Weighted Anderson clusters for the spin-3/2 Heisenberg bond-alternating chain with three-site exchange

Each cell n ∈ ℤ has spins aₙ and bₙ of length 3/2 (ħ = 1), and

H = Σₙ [aₙ·bₙ + 2 bₙ·aₙ₊₁ + 0.1 ({aₙ·bₙ, bₙ·aₙ₊₁} + {bₙ·aₙ₊₁, aₙ₊₁·bₙ₊₁})],

where braces are an anticommutator. Bound the ground-state energy per cell, e, by sharing each coupling among its copies in a finite cluster, equally and then optimally.

Gaps come from the printed, rounded bounds.

If the translates of K add up to H, then e is at least K's lowest level. All bounds are verified and rounded outwards. On the consecutive sites a₁, b₁, a₂, b₂ (written a₁…b₂), equal shares give

K = (1/2) (a₁·b₁ + a₂·b₂) + 2 b₁·a₂ + (1/10) ({a₁·b₁, b₁·a₂} + {b₁·a₂, a₂·b₂}).

For total spin 0, with a₁ + b₁ of length 0, 1, 2 or 3, the matrix is [[−15/4, 7√3/8, 0, 0], [7√3/8, −16/5, 13√15/25, 0], [0, 13√15/25, −33/10, 69√35/200], [0, 0, 69√35/200, −129/20]]. The lowest sectors of K begin at −7.692 for total spin 0 (4 multiplets), −7.668 for 1 (9), −7.619 for 2 (11) and −7.543 for 3 (10). So e ≥ −7.692.

On a₁…a₃, equal shares give

K = (1/2) (a₁·b₁ + a₂·b₂) + b₁·a₂ + b₂·a₃ + (1/20) ({a₁·b₁, b₁·a₂} + {a₂·b₂, b₂·a₃}) + (1/10) {b₁·a₂, a₂·b₂}.

The lowest sectors of K begin at −7.353 for total spin ½ (20 multiplets), −8.07301 for 3/2 (34), −7.215 for 5/2 (36) and −5.755 for 7/2 (30). So e ≥ −8.074.

The lowest multiplet has ⟨a₁·b₁⟩ = −1.65 and ⟨a₂·b₂⟩ = 1.47; ⟨b₁·a₂⟩ = −3.49 and ⟨b₂·a₃⟩ = −3.59; ⟨{a₁·b₁, b₁·a₂}⟩ = 10.19 and ⟨{a₂·b₂, b₂·a₃}⟩ = −9.62. To first order, moving part of a positive coupling to a copy with a higher mean raises the level. Optimizing and rounding gives

K = 0.2 a₁·b₁ + 0.8 a₂·b₂ + 1.7 b₁·a₂ + 0.3 b₂·a₃ + 0.05 {a₁·b₁, b₁·a₂} + 0.05 {a₂·b₂, b₂·a₃} + 0.1 {b₁·a₂, a₂·b₂}.

The lowest sectors of K begin at −7.300 for total spin ½, −7.6184 for 3/2, −7.266 for 5/2 and −6.700 for 7/2. So e ≥ −7.619. This cluster's −7.618 in the table below uses the shares before rounding.

Matrix-product states of bond dimension χ give e ≤ −6.469 (χ = 2), −7.5969 (χ = 4), −7.5994 (χ = 8) and −7.6007 (χ = 16 to 48). For 5 of the 8 clusters tried, picked by their results, the table has the lower bound with equal shares, that level's total spin, and the bound with optimized shares. A gap is the distance to −7.6007 as a fraction of |e| ≈ 7.6007.

cluster | spins | states | equal shares | total spin | gap | optimized | gap | time
a₁…b₂ | 4 | 256 | −7.692 | 0 | 1.2% | −7.692 | 1.2% | 0.01 s
a₁…a₃ | 5 | 1024 | −8.074 | 3/2 | 6.2% | −7.618 | 0.23% | 0.05 s
a₁…b₃ | 6 | 4096 | −7.708 | 3 | 1.4% | −7.612 | 0.15% | 0.4 s
b₁…a₄ | 6 | 4096 | −7.647 | 0 | 0.61% | −7.617 | 0.21% | 0.3 s
a₁…a₄ | 7 | 16384 | −7.870 | 3/2 | 3.5% | −7.6046 | 0.051% | 1 s

So −7.6046 ≤ e ≤ −7.6007. The lower bound comes from the row a₁…a₄, by a separate certificate that is not printed. On a₁…b₃ optimizing gains 0.096. With the rest kept equal, reweighting aₙ·bₙ alone recovers over 99.9% of the unrounded gain; bₙ·aₙ₊₁ alone, under 0.1%; {aₙ·bₙ, bₙ·aₙ₊₁} and {bₙ·aₙ₊₁, aₙ₊₁·bₙ₊₁} alone, 99.8% (separate gains need not add up).

On a₁…a₄, the rounded shares below, listed from left to right, prove e ≥ −7.621. This cluster's −7.6046 in the table above uses the shares before rounding. At the optimum, some state of the lowest level gives all copies of a term one mean. The means are uncertified.

term | copies' means at equal shares | new shares | common mean at the optimum | trial state
aₙ·bₙ | −1.68, 1.17, 1.12 | 0.15, 0.5, 0.35 | 0.672 | 0.633
bₙ·aₙ₊₁ | −3.53, −3.59, −3.67 | 0.89, 1.07, 0.04 | −3.699 | −3.703
{aₙ·bₙ, bₙ·aₙ₊₁} | 10.42, −7.58, −7.31 | 0.03, 0.05, 0.02 | −4.393 | −4.134
{bₙ·aₙ₊₁, aₙ₊₁·bₙ₊₁} | −7.45, −7.24 | 0.06, 0.04 | −4.398 | −4.134

Periodic rings have the uncertified energies per cell −7.5846 for 3 cells (above [−7.6046, −7.6007]) and −7.6040 for 4 (inside).

With coupling J on {aₙ·bₙ, bₙ·aₙ₊₁} and {bₙ·aₙ₊₁, aₙ₊₁·bₙ₊₁}, the cluster a₁…a₃ has these rounded best shares. The upper bounds use χ ≤ 16.

J | equal-share bound | shares of aₙ·bₙ | bₙ·aₙ₊₁ | {aₙ·bₙ, bₙ·aₙ₊₁} | e ≥ | e ≤
0.05 | −7.979 | 0.34, 0.66 | 1.58, 0.42 | 0.04, 0.01 | −7.716 | −7.660
0.15 | −8.731 | 0.1, 0.9 | 1.45, 0.55 | 0.05, 0.1 | −8.469 | −8.285
0.2 | −9.698 | 0, 1 | 1.4, 0.6 | 0.1, 0.1 | −9.528 | −9.255
0.3 | −12.003 | −0.15, 1.15 | 1.3, 0.7 | 0.15, 0.15 | −11.904 | −11.450